Bounds on the magnetization curve of the spin-1 Heisenberg antiferromagnet on the pendant-spin ruby lattice, J = (1, 1/2, 2/3)

Spins 1 sit on the infinite ruby lattice with one extra site hanging from every site. Its 2D cell has twelve sites (A1 to A6, B1 to B6), and A4(0,1) is A4 shifted by (0,1) cells. Each cell's 18 bonds form three symmetry classes:
class 1, J₁ = 1: A1–A3, A1–A6, A2–A4, A2–A5, A3–A6, A4–A5 (making triangles)
class 2, J₂ = 1/2: A1–A2, A1–A4(0,1), A2–A3(−1,0), A3–A5(0,1), A4–A6(−1,0), A5–A6 (making hexagons)
class 3, J₃ = 2/3: A1–B1, A2–B2, A3–B6, A4–B3, A5–B4, A6–B5 (to the pendant sites, making dimers)
H = Σ J Sᵢ·Sⱼ − h Σ Sᶻᵢ counts each bond once, with ħ = 1. Bound the ground-state energy per site e at every h ≥ 0, and the field h* at which all spins become polarized.

Decimal bounds and ranges are rounded outwards (lower ends down, upper ends up). Gaps and the trial energy's size come from the rounded bounds.

Let c₁, c₂, c₃ be the mean of ⟨S·S⟩ over each class, and m that of ⟨Sᶻ⟩, which by site letter is m = (1/2)m(A) + (1/2)m(B). Then e = (1/2)c₁ + (1/4)c₂ + (1/3)c₃ − hm. A piece with total spin T has Tᶻ ≤ T, so any rising line under its levels, plotted against T, is an operator inequality in Tᶻ. Averaged over the piece's symmetry copies, it holds for these means in any state. S₁, S₂, … are a piece's spins as listed, and a sum of spins shares its letter with its quantum number.

The bond A1–A3 has levels −2, −1, 1 at T = 0, 1, 2, so c₁ ≥ max[−2, 2m(A) − 2, 4m(A) − 3].
The bond A1–A2 likewise gives c₂ ≥ max[−2, 2m(A) − 2, 4m(A) − 3].
The bond A1–B1 likewise gives c₃ ≥ max[−2, m(A) + m(B) − 2, 2m(A) + 2m(B) − 3].
(a) On the triangle {A1, A3, A6}, T = S₁+S₂+S₃ gives S₁·S₂ + S₁·S₃ + S₂·S₃ = (1/2)T(T+1) − 3. Its lowest level for each T is −3, −2, 0, 3 at T = 0, 1, 2, 3, and Tᶻ averages to 3m(A). So
  3c₁ ≥ max[−3, 3m(A) − 3, 6m(A) − 4, 9m(A) − 6].
(b) On the 5-site piece {A1, A2, A4(0,1), A3, A6}, K = S₄+S₅, L = S₂+S₃+K and T = S₁+L give 2S₁·L + S₄·S₅ = T(T+1) − L(L+1) + (1/2)K(K+1) − 4. Its lowest level for each T is −6, −8, −9, −9, −1, 9 at T = 0, 1, 2, 3, 4, 5, and Tᶻ averages to 5m(A). So
  5c₁ + 4c₂ ≥ max[−9, 40m(A) − 33, 50m(A) − 41].

Minimizing e under these, with c₁ ≤ 1, c₂ ≤ 1, c₃ ≤ 1, |m(A)| ≤ 1 and |m(B)| ≤ 1, gives a broken line:
h | optimal c₁, c₂, c₃ | optimal m(A), m(B) | e ≥
0 to 2/3 | −1, −1, −2 | 0, 0 | −17/12
2/3 to 41/24 | −1, −1, −1 | 0, 1 | −13/12 − (1/2)h
41/24 to 10/3 | −9/13, −18/13, −5/13 | 4/13, 1 | −32/39 − (17/26)h
10/3 to 13/3 | −2/3, −4/3, −1/3 | 1/3, 1 | −7/9 − (2/3)h
13/3 to 16/3 | −1/3, −1, 0 | 1/2, 1 | −5/12 − (3/4)h
16/3 to 19/3 | 0, −1/3, 1/3 | 2/3, 1 | 1/36 − (5/6)h
above 19/3 | 1, 1, 1 | 1, 1 | 13/12 − h
As e is concave in h, and its slope is at least −1, only the corners need proof, each by a positive combination of the inequalities. For example:
  h = 0: e = (1/3)c₃ + (3/16)c₁ + (1/16)(5c₁ + 4c₂) ≥ −2/3 − 3/16 − 9/16 = −17/12
  h = 10/3: e = (−m(B)) + (1/4)(c₂ − 2m(A)) + (1/3)(c₃ − 2m(A) − 2m(B)) + (1/2)(c₁ − m(A)) ≥ −1 − 1/2 − 1 − 1/2 = −3
  h = 19/3: e = (5/2)(−m(B)) + (1/4)(c₂ − 4m(A)) + (1/3)(c₃ − 2m(A) − 2m(B)) + (1/2)(c₁ − 3m(A)) ≥ −5/2 − 3/4 − 1 − 1 = −21/4

Trial states give upper bounds. In the cone state the spins have azimuth 0° at A1, 180° at A2, 120° at A3, 300° at A4, 60° at A5, 240° at A6, 180° at B1, 0° at B2, 120° at B3, 240° at B4, 60° at B5, 300° at B6, advancing by 120° and 240° per cell along the axes, and one polar angle θ. So e ≤ −(5/6) sin²θ + (13/12) cos²θ − h cos θ, which is least at cos θ = (6/23)h, up to 1.
State 1 has each class-1 triangle at its lowest level with T = Tᶻ = 0, and the other spins up: c₁ = −1, c₂ = 0, c₃ = 0 and m = 1/2, so e ≤ −1/2 − (1/2)h.
State 2 has each class-1 triangle at its lowest level with T = Tᶻ = 1, shared equally by its sites, and the other spins up: c₁ = −2/3, c₂ = 1/9, c₃ = 1/3 and m = 2/3, so e ≤ −7/36 − (2/3)h.
State 3 has each class-1 triangle at its lowest level with T = Tᶻ = 2, shared equally by its sites, and the other spins up: c₁ = 0, c₂ = 4/9, c₃ = 2/3 and m = 5/6, so e ≤ 1/3 − (5/6)h.
State 4 has all spins up: c₁ = 1, c₂ = 1, c₃ = 1 and m = 1, so e ≤ 13/12 − h.

The pieces are added one at a time below. Gaps are relative to 0.833, the size of the trial energy at h = 0. The last column is what the inequalities allow once e is at most the trial energy, before that is rounded.
h | e ≥ from bonds | with (a) | with (b) | e ≤ | gap | m over its saturated value
0 | −2.167 | −1.667 | −1.417 | −0.833 (cone) | 70% | ≤ 0.65
1 | −2.334 | −1.834 | −1.584 | −1.000 (state 1) | 70% | ≤ 0.79
2 | −2.834 | −2.334 | −2.129 | −1.527 (state 2) | 72% | 0.08 to 0.86
3 | −3.334 | −2.834 | −2.783 | −2.194 (state 2) | 71% | 0.33 to 0.92
4 | −3.834 | −3.445 | −3.445 | −3.000 (state 3) | 53% | 0.47 to 0.97
5 | −4.500 | −4.167 | −4.167 | −3.916 (state 4) | 30% | 0.60 to 1.00
6 | −5.250 | −4.973 | −4.973 | −4.916 (state 4) | 6.8% | 0.75 to 1.00

Above h = 19/3 the lower bound equals the polarized state's energy, so h* ≤ 19/3. The cone is lower than that state up to h = 23/6. Small tilts εu, with u = 9, −6, −6, −6, 9, −6, −1, 1, 1, −1, 1, 1 on A1, A2, A3, A4, A5, A6, B1, B2, B3, B4, B5, B6 and reversed with each step along the first axis, do better. As Σ(uᵢ − uⱼ)² is 900, 1188 and 396 by class, they change a cell's energy by ε²/2 times hΣSᵢuᵢ² − ΣJSᵢSⱼ(uᵢ − uⱼ)² = 312h − 1758, which is negative for h < 293/52. So 5.634 ≤ h* ≤ 6.334.